Heat-bath dynamics of sequences of 3 letters with forbidden neighbours

Each site of an infinite chain holds one of a, b, c. There may be no string cc. A configuration's weight has a factor 3 for each a and 2 for each b. At rate 1 each site is redrawn given all the others. Bound the generator's gap Δ in equilibrium.

All bounds are rounded outwards (lower ones down, upper ones up). The percentage width comes from the printed bounds, as does the percentage after “at least”, which is rounded down.

Minus the generator is H = Σhᵢ, with projectors hᵢ = 1 − (conditional average over site i). In each context, with a dot for that site, the odds of a:b:c are
3:2:1 in a·a a·b b·a b·b
3:2:0 in a·c b·c c·a c·b c·c
The moves connect all fillings of 2 or more sites, so only constants are invariant.

Path coupling gives Δ ≥ κ if a one-site difference between two copies always heals faster, by κ, than it spreads. The same update rule extends to forbidden configurations, so the copies may pass through those. The difference heals at rate 1, and spreads at the total variation by which it shifts a neighbour's law. When the site beyond is a, b, c, that is:
difference | either side | worst total
a/b | 0, 0, 0 | 0
a/c | 1/6, 1/6, 0 | 1/3
b/c | 1/6, 1/6, 0 | 1/3
So κ = 1 − 1/3 = 2/3.

On 2 free sites (in parentheses) between fixed ones, the nonzero blocks of H are
a(aa,ab,ac,ba,bb,bc,ca,cb)a (and 3 more with this spectrum): [[30,−10,−5,−10,0,0,−5,0], [−15,35,−5,0,−10,0,0,−5], [−15,−10,37,0,0,−12,0,0], [−15,0,0,35,−10,−5,−5,0], [0,−15,0,−15,40,−5,0,−5], [0,0,−18,−15,−10,43,0,0], [−15,0,0,−10,0,0,37,−12], [0,−15,0,0,−10,0,−18,43]]/30, eigenvalues 0, 5/6, 1 (×2), 7/6, 2 (×3)
a(aa,ab,ba,bb,ca,cb)c (and 3 more with this spectrum): [[27,−12,−10,0,−5,0], [−18,33,0,−10,0,−5], [−15,0,32,−12,−5,0], [0,−15,−18,38,0,−5], [−15,0,−10,0,37,−12], [0,−15,0,−10,−18,43]]/30, eigenvalues 0, 1 (×3), 2 (×2)
c(aa,ab,ba,bb)c: [[4,−2,−2,0], [−3,5,0,−2], [−3,0,5,−2], [0,−3,−3,6]]/5, eigenvalues 0, 1 (×2), 2

A short certificate, checked exactly, is M = {h₁,h₂} + ΣᵢΣ_P aᵢ(P) Pᵢ ≥ 0, where h = ΣP, with one projector P for each context:
context | a₁, a₂ | 1 − Σa
a·a, a·b, b·a, b·b | 1/6, 1/6 | 2/3
a·c, b·c, c·c | 1/3, 0 | 2/3
c·a, c·b | 1/2, −1/6 | 2/3
The anticommutators have total weight 1 at distance 1, as in H², and farther terms commute and have products ≥ 0. So the translates of M add up to at most H² − (2/3)H, and Δ ≥ 2/3.

The transfer matrix on a, b, c is [[3,2,1], [3,2,1], [3,2,0]]. From x(x² − 5x − 5) = 0 its top eigenvalue is (5 + 3√5)/2, with left vector (1, 0.6667, 0.2847) and right (1, 1, 0.8541). Unrounded, these give P(aa) = 0.2683, P(ab) = 0.1789, P(ac) = 0.0764, P(ba) = 0.1789, P(bb) = 0.1193, P(bc) = 0.0509, P(ca) = 0.0764, P(cb) = 0.0509.

Upper bounds. A test function Σₓe^(ikx)uₓ gives Δ ≤ f/S, its Dirichlet form over its variance, per site. Below, [w] is 1 where the string w occurs and 0 elsewhere. For u = [c] at k = π, f sums probability × rate × |change|² over one direction of each move that contributes: (c→a) 0.127 × 1/2 × 1; (c→b) 0.127 × 1/3 × 1. S is the Fourier sum of the covariances at all distances, and both come from unrounded values. The best few distinct bounds from each length of string, with k the best multiple of π/2 or π/3 for each u:
u | mean | covariance at distance 0, 1, … | k | S | f | Δ ≤
[a] | 0.524 | 0.249, −0.00584, 0.000851 | π | 0.2631 | 0.2476 | 0.942
[c] | 0.127 | 0.111, −0.0162, 0.00237 | π | 0.149 | 0.106 | 0.712
[a] − [c] | 0.396 | 0.494, −0.0415, 0.00605 | π | 0.591 | 0.481 | 0.814
[b] − [c] | 0.222 | 0.427, −0.0318, 0.00464 | π | 0.5016 | 0.4174 | 0.833
[aa] | 0.268 | 0.196, 0.0655, −0.00153 | 0 | 0.325 | 0.398 | 1.23
[ac] | 0.0764 | 0.0706, −0.00584, 0.000851 | π | 0.0842 | 0.0942 | 1.12
[aaa] | 0.138 | 0.119, 0.0516, 0.0172 | 0 | 0.255 | 0.379 | 1.49
[aba] | 0.0917 | 0.0833, −0.00840, 0.00765 | π | 0.116 | 0.166 | 1.44
Optimizing u on 2, 3, 4, 5, 6 sites (5, 14, 38, 104, 284 parameters, 0.5 s) gives Δ ≤ 0.7118, 0.709724, 0.709724, 0.709724, 0.709724 at k = π.

Lower bounds. Let εₘ be the least nonzero level of m consecutive terms with the worst fixed boundary. Terms more than 1 apart commute, so their products are ≥ 0, and ‖h‖ ≤ 1. Squaring the block and adding its translates, as Knabe did, then gives Δ ≥ (mεₘ − 1)/(m − 1). Gosset and Mozgunov's weights j(m + 1 − j) on the terms give (25/18)(ε₃ − 3/10) at m = 3. More flexibly, a semidefinite program makes Σᵢⱼhᵢhⱼ/(m − |i − j|) − γΣhᵢ/m + Y⊗1 − 1⊗Y ≥ 0 on the block, where Y acts on the excited states of m − 1 terms, within each class of strings that they connect. Over all translates Y cancels and only distant products are missing, so H² ≥ γH and Δ ≥ γ.
m | largest matrix | εₘ ≥ | that boundary | Knabe | Gosset–Mozgunov | unknowns in Y | γ | seconds
2 | 8 | 5/6 | a…a | 2/3 | 2/3 | 17 | 0.666 | 0.04
3 | 22 | 0.7810 | a…a | 0.6715 | 0.668 | 178 | 0.7084 | 0.08
4 | 60 | 0.7567 | a…a | 0.6756 | 0.662 | 1470 | 0.709723 | 1
5 | 164 | 0.7432 | a…a | 0.679 | 0.656 | – | not run | 0.06

What mattered at m = 4. Each version of that inequality is limited by a worst block state (uncertified), whose products at distance 0, 1, … add up to about the best γ, in units of its energy. With Y = 0 it has 15, 35, 35, 15% of its energy on successive terms (averaged over degenerate states), whereas Y forces equal shares.
version | % of its energy in the leading contexts | products by distance | γ
Y = 0 | a·a: 35, a·b: 24, b·a: 24, b·b: 17 | 1.000, −0.326, 0.004, ≈0 | 0.677
no products beyond distance 1 | a·a: 36, a·b: 24, b·a: 24, b·b: 16 | 1.000, −0.313 | 0.687
full | a·a: 36, a·b: 24, b·a: 24, b·b: 16 | 1.000, −0.295, 0.004, ≈0 | 0.709723

So 0.709723 ≤ Δ ≤ 0.709724, a width of under 0.001% of the upper bound. The level ε₅ exceeds Δ by at least 4.7%.